Choosing moments to bound the energy of 2,6-naphthoquinodimethane in the Pariser–Parr–Pople model

The molecule is C₁₂H₁₀, with the SMILES C=C1C=CC2=CC(=C)C=CC2=C1. Its 12 carbons, numbered in that order, have one π orbital each, and the 13 bonds are 1–2–…–8, 9–10–11–12, 2–12, 5–11 and 7–9. The Hamiltonian is H = −Σ tᵢⱼhᵢⱼ + U Σ nᵢ↑nᵢ↓ + Σ Vᵢⱼ(nᵢ − 1)(nⱼ − 1), where hᵢⱼ = Σσ (c†ᵢσ cⱼσ + h.c.) hops along a bond. The hopping tᵢⱼ is 2.6 eV on 1–2, 3–4, 5–6, 7–8, 9–10 and 11–12, and 2.2 eV on the other bonds, with U = 11.13 eV. The geometry is idealized as flat, with bonds of 1.4 Å, regular rings and radial bonds from the rings. The last sum has each pair of atoms once. At r Å apart, Vᵢⱼ is the Mataga–Nishimoto form U/(1 + Ur/14.4) rounded to 0.01 eV, which at the shortest distances gives 5.35 eV at 1.40 Å, 3.87 eV at 2.425 Å and 3.52 eV at 2.80 Å.

E₀ is the lowest energy of this finite lattice model with 12 π electrons. Which of 11 families of constraints raise a lower bound on it most cheaply?

Bounds are rounded outwards (lower ones down, upper ones up). Unless stated otherwise, gaps and percentages come from the printed numbers.

The Hückel levels are ±5.556, ±4.380, ±3.298, ±3.072, ±1.908 and ±0.657 eV, so 12 free electrons close a shell below a gap of 1.314 eV, at a total of −37.74 eV. With the interaction, the best determinant found, which breaks spin symmetry with |n↑ − n↓| up to 0.71, gives E₀ ≤ −20.661 eV, and a Lanczos vector of spin 0 over 853,776 determinants gives E₀ ≤ −23.200 eV. Their difference, 2.539 eV, serves as the correlation energy.

A ground state makes the matrix ⟨A†B⟩ positive semidefinite for A, B in any list of operators, and has ⟨A†(Σnᵢ − 12)⟩ = 0, so the least ⟨H⟩ under these conditions is a lower bound. The first list has 1, cᵢσ, nᵢ, nᵢ↑nᵢ↓, cᵢ↑cᵢ↓, the spins Sᵢ and their adjoints. Averaging over spin rotations, particle–hole conjugation and the symmetry (1↔8, 2↔7, 3↔9, 4↔10, 5↔11, 6↔12) leaves 171 unknown moments, and the bound is −37.742 eV, which up to rounding is no better than dropping the interaction. No state has the optimal moments found. They make atom 2 empty, single and double with probabilities p₀ = 0.000, p₁ = 1.000 and p₂ = 0.000, for which Cauchy–Schwarz limits √(⟨h₁₂⟩² + ⟨h₂₃⟩² + ⟨h₂,₁₂⟩²) to √(8p₁)(√p₀ + √p₂) = 0.00, yet they have √(1.590² + 0.803² + 0.865²) = 1.98.

At atom 2 the equations of motion are
  [c₂↑, H] = −2.6c₁↑ − 2.2c₃↑ − 2.2c₁₂↑ + 11.13n₂↓c₂↑ + φc₂↑,
  [n₂↓c₂↑, H] = 11.13n₂↓c₂↑ + φn₂↓c₂↑ − 2.6(n₂↓c₁↑ − S⁻₂c₁↓ + c†₁↓c₂↑c₂↓) − 2.2(n₂↓c₃↑ − S⁻₂c₃↓ + c†₃↓c₂↑c₂↓) − 2.2(n₂↓c₁₂↑ − S⁻₂c₁₂↓ + c†₁₂↓c₂↑c₂↓),
where φ = 5.35(n₁ − 1) + 5.35(n₃ − 1) + 5.35(n₁₂ − 1) + 3.87(n₄ − 1) + … is the potential of the other atoms.
They suggest some of these 11 candidates, each taken together with adjoints, spin-rotated images and i ↔ j:
- Hubbard operators: nᵢ↓cᵢ↑ on the 12 atoms
- bond hops: c†ᵢσ cⱼσ′ on the 13 bonds
- bond pairs: cᵢσ cⱼσ′ on the 13 bonds
- spin-dressed electrons: Sᶻᵢcⱼ↑ + S⁻ᵢcⱼ↓ on the 13 bonds
- charge-dressed electrons: nᵢcⱼ↑ on the 13 bonds
- spin-3/2 operators: S⁺ᵢcⱼ↓ on the 13 bonds
- exchange operators: Sᵢ·Sⱼ on the 13 bonds
- distant spin dressings: Sᶻᵢcₖ↑ + S⁻ᵢcₖ↓ on the 18 pairs i, k two bonds apart
- distant pair dressings: c†ₖ↓cᵢ↑cᵢ↓ on the 18 pairs i, k two bonds apart
- two-site density matrices: ρ ⪰ 0 on the 13 bonds
- three-site density matrices: ρ ⪰ 0 on the 18 connected triples

Each round tries every candidate left. The table gives the share of the remaining gap that it closes, and in brackets the moments that it adds. Of those that close at least 2% and a third of the round's largest share, the best per added moment is kept. A row ends when its family is kept. We stop after six rounds. Figures for sets whose bounds aren't printed use unrounded values.

candidate | round 1 | round 2 | round 3 | round 4 | round 5 | round 6
Hubbard operators | 75% (51) | 63% (44)
bond hops | 81% (224) | 73% (224) | 43% (224) | 21% (215) | 38% (206)
bond pairs | 42% (84) | 17% (84) | 0% (84) | 0% (75) | 0% (66) | 2% (66)
spin-dressed electrons | 0% (147) | 38% (140) | 31% (205) | 33% (325)
charge-dressed electrons | 52% (147) | 31% (140) | 41% (205)
spin-3/2 operators | 0% (100) | 5% (93) | 0% (93) | 0% (93) | 6% (66) | 0.1% (66)
exchange operators | 0% (107) | 0% (107) | 0% (107) | 0% (107) | 0% (107) | 0% (167)
distant spin dressings | 0% (241) | 8% (241) | 17% (331) | 19% (525) | 20% (683) | 22% (665)
distant pair dressings | 0% (261) | 3% (261) | 8% (351) | 5% (545) | 5% (699) | 5% (699)
two-site density matrices | 32% (7)
three-site density matrices | 60% (331) | 42% (324) | 23% (306) | 5% (261) | 14% (216) | 13% (189)

round | added | moments | largest block | seconds for the kept set | E₀ ≥ | gap/correlation energy
1 | two-site density matrices | 178 | 7 | 0.2 | −33.130 | 391%
2 | Hubbard operators | 222 | 12 | 0.2 | −26.868 | 144%
3 | charge-dressed electrons | 427 | 25 | 0.4 | −25.350 | 85%
4 | spin-dressed electrons | 752 | 38 | 1.1 | −24.644 | 57%
5 | bond hops | 958 | 38 | 1.8 | −24.101 | 35%
6 | three-site density matrices | 1147 | 38 | 2.4 | −23.987 | 31%

The spin-dressed electrons work together with the two-site density matrices: they raise the bound by under 0.001 eV in round 1, but by 3.784 eV in round 2. Once the Hubbard operators are in, the gain from bond hops falls from 7.212 eV to 1.578 eV. Leaving one family out of the final set multiplies its gap by 1.00 (two-site density matrices), 1.47 (Hubbard operators), 1.25 (charge-dressed electrons), 1.94 (spin-dressed electrons), 1.58 (bond hops) and 1.14 (three-site density matrices).

Here are some uncertified moments of the optima found, beside the symmetry-averaged trial state's. Some spin correlations are left out.

moment | round 1 | round 2 | round 6 | trial state
⟨n₁↑n₁↓⟩ | 0.049 | 0.079 | 0.107 | 0.118
⟨n₂↑n₂↓⟩ | 0.049 | 0.169 | 0.168 | 0.167
⟨n₃↑n₃↓⟩ | 0.073 | 0.146 | 0.147 | 0.151
⟨n₄↑n₄↓⟩ | 0.073 | 0.146 | 0.149 | 0.152
⟨n₅↑n₅↓⟩ | 0.049 | 0.167 | 0.166 | 0.169
⟨h₁₂⟩ | 1.188 | 1.304 | 1.361 | 1.461
⟨h₂₃⟩ | 1.111 | 0.885 | 0.784 | 0.692
⟨h₂,₁₂⟩ | 1.118 | 0.952 | 0.840 | 0.743
⟨h₃₄⟩ | 1.410 | 1.457 | 1.495 | 1.552
⟨h₄₅⟩ | 1.169 | 0.905 | 0.806 | 0.710
⟨S₁·S₂⟩ | – | – | −0.364 | −0.402
⟨S₂·S₃⟩ | – | – | −0.129 | −0.096
⟨S₂·S₁₂⟩ | – | – | −0.152 | −0.114
⟨S₃·S₄⟩ | – | – | −0.412 | −0.429

The mean occupations per one-electron orbital, each rounded on its own, are:

level | round 1 | round 2 | round 6 | trial state
−5.556 | 1.996 | 1.979 | 1.950 | 1.946
−4.380 | 1.988 | 1.964 | 1.931 | 1.923
−3.298 | 1.984 | 1.939 | 1.913 | 1.905
−3.072 | 1.910 | 1.932 | 1.894 | 1.878
−1.908 | 1.973 | 1.835 | 1.850 | 1.845
−0.657 | 1.907 | 1.395 | 1.581 | 1.635
0.657 | 0.093 | 0.605 | 0.419 | 0.365
1.908 | 0.027 | 0.165 | 0.150 | 0.155
3.072 | 0.090 | 0.068 | 0.106 | 0.122
3.298 | 0.016 | 0.061 | 0.087 | 0.095
4.380 | 0.012 | 0.036 | 0.069 | 0.077
5.556 | 0.004 | 0.021 | 0.050 | 0.054

With the multipliers checked in interval arithmetic, the families kept give −23.987 ≤ E₀ ≤ −23.200 eV.